A lower bound worked in full for HBeNH, (3e, 4o)

The model geometry is linear, with these bond lengths in Å: Be–N 1.49; Be–H1 1.33; N–H2 1.01. H is the Coulomb Hamiltonian of 3 electrons in the 4 natural orbitals of a ²B₁ CASSCF/cc-pVDZ solution, with 5 inner orbitals (5 a₁) kept full.

Orbitals (C2v labels; outer means beyond the valence shells):
1 (b₂), 2 (b₁): N 2pπ
3 (b₂), 4 (b₁): partly outer N pπ

With E_pq = Σ_σ a†_pσ a_qσ, and leaving out the constant energy of the nuclei and inner orbitals, H = Σ h_pq E_pq + ½ Σ (pq|rs)(E_pq E_rs − δ_qr E_ps). The integrals below, rounded to whole millihartrees (mEh), define this finite model, whose lower bounds say nothing about the continuum. Those not related to them by permutation symmetry are zero.
h₁₁ = −1513, h₂₂ = −1550, h₃₃ = −749, h₄₄ = −684, h₁₃ = −319, h₂₄ = −272
(11|11) = 577, (22|22) = 620, (33|33) = 484, (44|44) = 480, (11|22) = 541, (11|33) = 508, (11|44) = 468, (22|33) = 483, (22|44) = 524, (33|44) = 442
(12|12) = 28, (13|13) = 136, (14|14) = 13, (23|23) = 14, (24|24) = 132, (34|34) = 20
(11|13) = 164, (11|24) = 139, (12|14) = 8, (12|23) = 11, (12|34) = 20, (13|22) = 158, (13|24) = 107, (13|33) = 138, (13|44) = 122, (14|23) = 13, (14|34) = 5, (22|24) = 170, (23|34) = 8, (24|33) = 122, (24|44) = 130

Enclose its lowest doublet energy E by a trial state and a certificate short enough to check.

Energy bounds are rounded outwards (lower ones down, upper ones up), and floors on eigenvalues and the certificate's constant are rounded down. Gaps come from the printed energies.

The determinant Φ with occupations |2100⟩ has E₀ = 2h₁₁ + h₂₂ + (11|11) + 2(11|22) − (12|12) = −2945. These orthogonal functions have its spin:
E₃₁²Φ/2, with coupling to Φ (13|13) = 136, lies −2h₁₁ + 2h₃₃ − (11|11) + (33|33) − 2(11|22) + 2(22|33) + (12|12) − (23|23) = 1333 above it
E₃₁E₄₂Φ, with squared norm 2 and coupling to Φ 2(13|24) − (14|23) = 201
On Φ and these, H − E₀ has the lower triangle [0; 136, 1333; 201, 194, 3073]. The coefficients 1, −0.09, −0.06 give E ≤ −2945 − 24.6447/1.0153 ≤ −2969.27. Full CI, which is numerically exact, gives E ≤ −2970.166, so the correlation energy E₀ − E is 25.166 mEh.

On 3 electrons, H is a sum over pairs of K = (h + h′)/2 + v, where h and h′ act on the pair's two electrons and v is their repulsion. A doublet has on average 1.5 singlet and 1.5 triplet pairs. Each costs at least K's lowest eigenvalue for its spin (the D condition). The normalized pair 11 has 2×(−1513)/2 + 577 = −936.0, and 12 has (−1513 − 1550)/2 + 541 ± 28. Here are K's blocks, as rounded lower triangles, each with a floor on its eigenvalues that was proved by exact elimination.
Singlet 11, 13, 22, 24, 33, 44: [−936.0; 6.4, −487.0; 28.0, 15.6, −930.0; 11.3, 33.0, 48.1, −461.0; 136.0, −30.4, 14.0, 11.3, −265.0; 13.0, 7.1, 132.0, −8.5, 20.0, −204.0] ≥ −982.7
Singlet 12, 14, 23, 34: [−962.5; 11.0, −617.5; 9.5, 127.0, −652.5; 120.0, −32.5, −6.0, −254.5] ≥ −983.1
Triplet 12, 14, 23, 34: [−1018.5; −5.0, −643.5; 12.5, −87.0, −680.5; 94.0, −42.5, 22.0, −294.5] ≥ −1030.8
Triplet 13, 24: [−759.0; 7.0, −725.0] ≥ −760.4
So E ≥ −1.5×983.1 − 1.5×1030.8 ≥ −3020.9, a gap of 202% of the correlation energy.

Holes give the Q condition. The full shell has the Fock elements F₁₁ = −1513 + 577 + 2×541 − 28 + 2×508 − 136 + 2×468 − 13 = 1921, F₂₂ = −1550 + 620 + 2×541 − 28 + 2×483 − 14 + 2×524 − 132 = 1992, F₃₃ = −749 + 484 + 2×508 − 136 + 2×483 − 14 + 2×442 − 20 = 2431, F₄₄ = −684 + 480 + 2×468 − 13 + 2×524 − 132 + 2×442 − 20 = 2499, F₁₃ = 527 and F₂₄ = 534, and the energy tr(h + F) = 4347. Its 5 holes have −F for h and the same repulsion, and form 4 singlet and 6 triplet pairs.
Singlet 11, 13, 22, 24, 33, 44: [−383.5; 45.6, −444.0; 28.0, 15.6, −376.0; 11.3, 33.0, 51.6, −466.8; 136.0, 8.8, 14.0, 11.3, −731.5; 13.0, 7.1, 132.0, −4.9, 20.0, −769.5] ≥ −815.8
Singlet 12, 14, 23, 34: [−409.3; 13.5, −624.0; 37.3, 127.0, −608.8; 120.0, −4.8, −3.5, −770.5] ≥ −807.8
Triplet 12, 14, 23, 34: [−465.3; −2.5, −650.0; −15.3, −87.0, −636.8; 94.0, −14.8, 19.5, −810.5] ≥ −837.2
Triplet 13, 24: [−716.0; 7.0, −730.8] ≥ −733.6
So E ≥ 4347 − 4×815.8 − 6×837.2 = −3939.4, a gap of 3851%.

Subtracting squares first does better. Let γ_pq = ⟨E_pq⟩ and Γ_pq,rs = Σ_στ ⟨a†_pσ a†_qτ a_sτ a_rσ⟩ = Γ_qp,sr = Γ_rs,pq in a real state, so that ⟨H⟩ = Σ h_pq γ_pq + ½ Σ (pr|qs) Γ_pq,rs. ‖B‖² is ⟨B†B⟩ summed over any spin components, P†_pq = a†_p↑a†_q↓ + a†_q↑a†_p↓ (one term if p = q), and σ_pq = a†_p σ a_q with Pauli's matrices.
s₁ = ‖P†₁₁ + 0.76P†₂₂ + 0.15P†₁₃ + 0.07P†₃₃‖² = 1.6275 − 1.0225γ₁₁ − 0.5776γ₂₂ − 0.0274γ₃₃ − 0.321γ₁₃ + 0.5Γ₁₁,₁₁ + 0.0225Γ₁₃,₁₃ + 0.0225Γ₁₃,₃₁ + 0.2888Γ₂₂,₂₂ + 0.00245Γ₃₃,₃₃ + 0.3Γ₁₁,₁₃ + 0.76Γ₁₁,₂₂ + 0.07Γ₁₁,₃₃ + 0.228Γ₁₃,₂₂ + 0.021Γ₁₃,₃₃ + 0.0532Γ₂₂,₃₃
s₂ = ‖E₁₃ + 0.78E₂₄ + 0.15E₃₁ + 0.14E₄₂‖² = 0.0225γ₁₁ + 0.0196γ₂₂ + γ₃₃ + 0.6084γ₄₄ + 1.0225Γ₁₃,₃₁ + 0.628Γ₂₄,₄₂ + 0.3Γ₁₁,₃₃ + 0.514Γ₁₂,₃₄ + 1.602Γ₁₄,₃₂ + 0.2184Γ₂₂,₄₄
s₃ = ‖σ₄₄ + 0.79σ₂₄ + 0.69σ₃₃ + 0.31σ₁₃‖² = 1.7166γ₃₃ + 4.8723γ₄₄ − 0.1922Γ₁₃,₁₃ − 0.0961Γ₁₃,₃₁ − 1.2482Γ₂₄,₂₄ − 0.6241Γ₂₄,₄₂ − 1.4283Γ₃₃,₃₃ − 1.38Γ₃₄,₃₄ − 2.76Γ₃₄,₄₃ − 3Γ₄₄,₄₄ − 1.2834Γ₁₃,₃₃ − 0.9796Γ₁₄,₂₃ − 0.4898Γ₁₄,₃₂ − 0.62Γ₁₄,₃₄ − 1.24Γ₁₄,₄₃ − 2.1804Γ₂₃,₃₄ − 1.0902Γ₂₃,₄₃ − 4.74Γ₂₄,₄₄
s₄ = ‖E₁₄ + E₂₃ + 0.2E₁₂ + 0.15E₂₁‖² = 0.0225γ₁₁ + 0.04γ₂₂ + γ₃₃ + γ₄₄ + 0.3γ₁₃ + 0.4γ₂₄ + 0.0625Γ₁₂,₂₁ + Γ₁₄,₄₁ + Γ₂₃,₃₂ + 0.06Γ₁₁,₂₂ + 0.3Γ₁₁,₂₄ + 0.3Γ₁₂,₂₃ + 0.4Γ₁₂,₄₁ + 0.4Γ₁₃,₂₂ + 2Γ₁₃,₄₂
s₅ = ‖E₂₄ + 0.24E₂₂ + 0.08E₃₁ − 0.31‖² = 0.0961 + 0.0064γ₁₁ − 0.0912γ₂₂ + γ₄₄ − 0.0496γ₁₃ − 0.14γ₂₄ + 0.0064Γ₁₃,₃₁ + 0.0576Γ₂₂,₂₂ + Γ₂₄,₄₂ + 0.0384Γ₁₂,₃₂ + 0.16Γ₁₂,₃₄ + 0.48Γ₂₂,₂₄

In ⟨H⟩ − 30s₁ − 283.3s₂ − 38.5s₃ − 36.2s₄ − 64.3s₅, these coefficients change:
constant: −1.6275×30 − 0.0961×64.3 ≥ −55.01
γ₁₁: −1513 + 1.0225×30 − 0.0225×283.3 − 0.0225×36.2 − 0.0064×64.3 ≈ −1489.93
γ₂₂: −1550 + 0.5776×30 − 0.0196×283.3 − 0.04×36.2 + 0.0912×64.3 ≈ −1533.81
γ₃₃: −749 + 0.0274×30 − 283.3 − 1.7166×38.5 − 36.2 ≈ −1133.77
γ₄₄: −684 − 0.6084×283.3 − 4.8723×38.5 − 36.2 − 64.3 ≈ −1144.44
γ₁₃: −638 + 0.321×30 − 0.3×36.2 + 0.0496×64.3 ≈ −636.04
γ₂₄: −544 − 0.4×36.2 + 0.14×64.3 ≈ −549.48
Γ₁₁,₁₁: 288.5 − 0.5×30 = 273.5
Γ₁₂,₂₁: 28 − 0.0625×36.2 ≈ 25.74
Γ₁₃,₁₃: 508 − 0.0225×30 + 0.1922×38.5 ≈ 514.72
Γ₁₃,₃₁: 136 − 0.0225×30 − 1.0225×283.3 + 0.0961×38.5 − 0.0064×64.3 ≈ −151.06
Γ₁₄,₄₁: 13 − 36.2 = −23.2
Γ₂₂,₂₂: 310 − 0.2888×30 − 0.0576×64.3 ≈ 297.63
Γ₂₃,₃₂: 14 − 36.2 = −22.2
Γ₂₄,₂₄: 524 + 1.2482×38.5 ≈ 572.06
Γ₂₄,₄₂: 132 − 0.628×283.3 + 0.6241×38.5 − 64.3 ≈ −86.18
Γ₃₃,₃₃: 242 − 0.00245×30 + 1.4283×38.5 ≈ 296.92
Γ₃₄,₃₄: 442 + 1.38×38.5 = 495.13
Γ₃₄,₄₃: 20 + 2.76×38.5 = 126.26
Γ₄₄,₄₄: 240 + 3×38.5 = 355.5
Γ₁₁,₁₃: 328 − 0.3×30 = 319
Γ₁₁,₂₂: 28 − 0.76×30 − 0.06×36.2 ≈ 3.03
Γ₁₁,₂₄: 16 − 0.3×36.2 = 5.14
Γ₁₁,₃₃: 136 − 0.07×30 − 0.3×283.3 = 48.91
Γ₁₂,₂₃: 22 − 0.3×36.2 = 11.14
Γ₁₂,₃₂: 316 − 0.0384×64.3 ≈ 313.53
Γ₁₂,₃₄: 214 − 0.514×283.3 − 0.16×64.3 ≈ 58.1
Γ₁₂,₄₁: 16 − 0.4×36.2 = 1.52
Γ₁₃,₂₂: 22 − 0.228×30 − 0.4×36.2 = 0.68
Γ₁₃,₃₃: 276 − 0.021×30 + 1.2834×38.5 ≈ 324.78
Γ₁₃,₄₂: 26 − 2×36.2 = −46.4
Γ₁₄,₂₃: 40 + 0.9796×38.5 ≈ 77.71
Γ₁₄,₃₂: 214 − 1.602×283.3 + 0.4898×38.5 ≈ −220.99
Γ₁₄,₃₄: 244 + 0.62×38.5 = 267.87
Γ₁₄,₄₃: 10 + 1.24×38.5 = 57.74
Γ₂₂,₂₄: 340 − 0.48×64.3 ≈ 309.14
Γ₂₂,₃₃: 14 − 0.0532×30 ≈ 12.4
Γ₂₂,₄₄: 132 − 0.2184×283.3 ≈ 70.13
Γ₂₃,₃₄: 16 + 2.1804×38.5 ≈ 99.95
Γ₂₃,₄₃: 244 + 1.0902×38.5 ≈ 285.97
Γ₂₄,₄₄: 260 + 4.74×38.5 = 442.49
Sharing each, unrounded, among its equal moments gives new integrals, and a new K.
Singlet 11, 13, 22, 24, 33, 44: [−942.93; 0.69, −948.18; 3.03, 0.48, −938.54; 3.63, −3.20, 24.32, −853.25; 48.91, 4.78, 12.40, 11.31, −539.94; 13.00, 7.07, 70.13, 118.62, 20.00, −433.44] ≥ −949.31
Singlet 12, 14, 23, 34: [−945.13; 2.39, −872.38; 3.33, −71.64, −872.99; 42.05, 3.79, 55.59, −517.72] ≥ −949.31
Triplet 12, 14, 23, 34: [−996.60; 0.87, −825.98; 7.81, 149.35, −828.59; 16.05, −53.95, 44.36, −770.24] ≥ −997.88
Triplet 13, 24: [−646.06; 43.20, −680.89] ≥ −710.06
So E ≥ −55.01 − 1.5×949.31 − 1.5×997.88 ≥ −2975.80, a gap of 22%, and with the short trial state −2975.80 ≤ E ≤ −2969.27.

What each square buys, with the weights optimized afresh each time:
square | E ≥ with those up to it | E ≥ with all but it
s₁ | −3001.6 | −2998.1
s₂ | −2983.4 | −3001.6
s₃ | −2978.2 | −2981.9
s₄ | −2977.6 | −2977.9
s₅ | −2975.8 | −2977.6

A semidefinite program over all squares of aa, a†a† and a†a (DQG) certifies −2973.37 (a gap of 13%, in 0.03 s). Adding T1 and T2′, the sums of two squares of cubic operators whose three-electron terms cancel, gives −2970.268 (a gap of 0.41%, in 0.08 s).